Quenched free energy of a disordered mixture of dimers and trimers on a chain

Rods of two and three sites cover part of an infinite chain without overlapping. A step adds a site, with weight u if a dimer starts there, v if a trimer does, or w if it is empty. Steps are independently of type A with (u, w) = (4, 1) or B with (u, w) = (2, 6), with probabilities 2/3 and 1/3, and v = 1 throughout. Bound γ = lim ⟨ln Z⟩/N = −βf per step.

Bounds are rounded outwards (lower ones down, upper ones up), as are the least and greatest ratios below. Gaps come from the printed numbers.

The state is how many further sites are already covered, 0, 1 or 2. From the old state (row) to the new (column), the transfer matrices are A = [1 4 1; 1 0 0; 0 1 0] and B = [6 2 1; 1 0 0; 0 1 0].

By Jensen, averaging Z itself bounds γ from above: (2/3)A + (1/3)B = [8 10 3; 3 0 0; 0 3 0]/3 has the characteristic polynomial 3λ³ − 8λ² − 10λ − 3 and top eigenvalue 3.6538, so γ ≤ 1.2958. Multiplying each type's matrix by some c > 0 only adds ⟨ln c⟩ to γ, but can improve this annealed bound (Morita). Annealing shifts the types' frequencies to 0.457 and 0.543, and c = (7, 3) counters that. It gives [32 62 17; 17 0 0; 0 17 0]/3, with eigenvalue 17.8141, and subtracting (2/3) ln 7 + (1/3) ln 3 leaves γ ≤ 1.2166. Such weights on runs of 2, 3 and 4 steps give 1.21411, 1.213596 and 1.213515. From below, ln Z is convex in the entries' logarithms, so each entry may be replaced by its geometric mean: [1.817 3.175 1; 1 0 0; 0 1 0] has eigenvalue 2.9905, and γ ≥ 1.0954.

End the product of matrices with the column e = (3, 1, 1), which doesn't change γ. A step M after the k steps W multiplies Z by a weighted mean of the ratios of WMe's components to We's, whatever came earlier. So the mean logarithms of the least and greatest ratio bound γ.
k = 0: Ae = (8, 3, 1): 1 to 3; Be = (21, 3, 1): 1 to 7. So ln 1 ≤ γ ≤ (2/3) ln 3 + (1/3) ln 7, or 0.000 ≤ γ ≤ 1.382.
k = 1: AAe = (21, 8, 3): 21/8 to 3; ABe = (34, 21, 3): 3 to 7; BAe = (55, 8, 3): 55/21 to 3; BBe = (133, 21, 3): 3 to 7. So (4/9) ln(21/8) + (1/3) ln 3 + (2/9) ln(55/21) ≤ γ ≤ (2/3) ln 3 + (1/3) ln 7, or 1.009 ≤ γ ≤ 1.382.
k = 2: AAAe = (56, 21, 8): 21/8 to 8/3; AABe = (121, 34, 21): 17/4 to 7; ABAe = (90, 55, 8): 55/21 to 8/3; ABBe = (220, 133, 21): 19/3 to 7; BAAe = (145, 21, 8): 21/8 to 8/3; BABe = (249, 34, 21): 17/4 to 7; BBAe = (349, 55, 8): 55/21 to 8/3; BBBe = (843, 133, 21): 19/3 to 7. So 1.169 ≤ γ ≤ 1.303.
k = 3: AAAAe = (148, 56, 21): 21/8 to 8/3; AAABe = (278, 121, 34): 17/4 to 121/21; AABAe = (318, 90, 55): 55/21 to 45/17; AABBe = (773, 220, 133): 19/3 to 110/17; ABAAe = (237, 145, 21): 21/8 to 29/11; ABABe = (406, 249, 34): 17/4 to 249/55; ABBAe = (577, 349, 55): 55/21 to 349/133; ABBBe = (1396, 843, 133): 19/3 to 349/55; BAAAe = (386, 56, 21): 21/8 to 8/3; BAABe = (815, 121, 34): 17/4 to 121/21; BABAe = (658, 90, 55): 55/21 to 45/17; BABBe = (1607, 220, 133): 19/3 to 110/17; BBAAe = (920, 145, 21): 21/8 to 29/11; BBABe = (1583, 249, 34): 17/4 to 4.536; BBBAe = (2212, 349, 55): 55/21 to 349/133; BBBBe = (5345, 843, 133): 19/3 to 6.341. The unrounded ratios give 1.169 ≤ γ ≤ 1.229.

Gaps are relative to the plain annealed bound's excess over the last row's midpoint, 0.0823.
k | sequences | γ ≥ | γ ≤ | gap | time
3 | 16 | 1.169 | 1.229 | 73% | <0.01 s
4 | 32 | 1.208 | 1.229 | 26% | <0.01 s
5 | 64 | 1.2082 | 1.2154 | 8.7% | <0.01 s
6 | 128 | 1.2128 | 1.2153 | 3.0% | <0.01 s
7 | 256 | 1.21286 | 1.21373 | 1.1% | <0.01 s
8 | 512 | 1.21341 | 1.21372 | 0.38% | <0.01 s
10 | 2,048 | 1.213485 | 1.213523 | 0.046% | 0.02 s
12 | 8,192 | 1.2134944 | 1.2134990 | 0.0056% | 0.05 s
14 | 32,768 | 1.21349561 | 1.21349618 | 0.00069% | 0.2 s

The periodic chain ABA = [13 41 10; 8 25 6; 1 4 1] grows at 1.2210 per step, above γ. Long pure stretches, with eigenvalues 2.6511 and 6.3403, give 1.2656, above γ.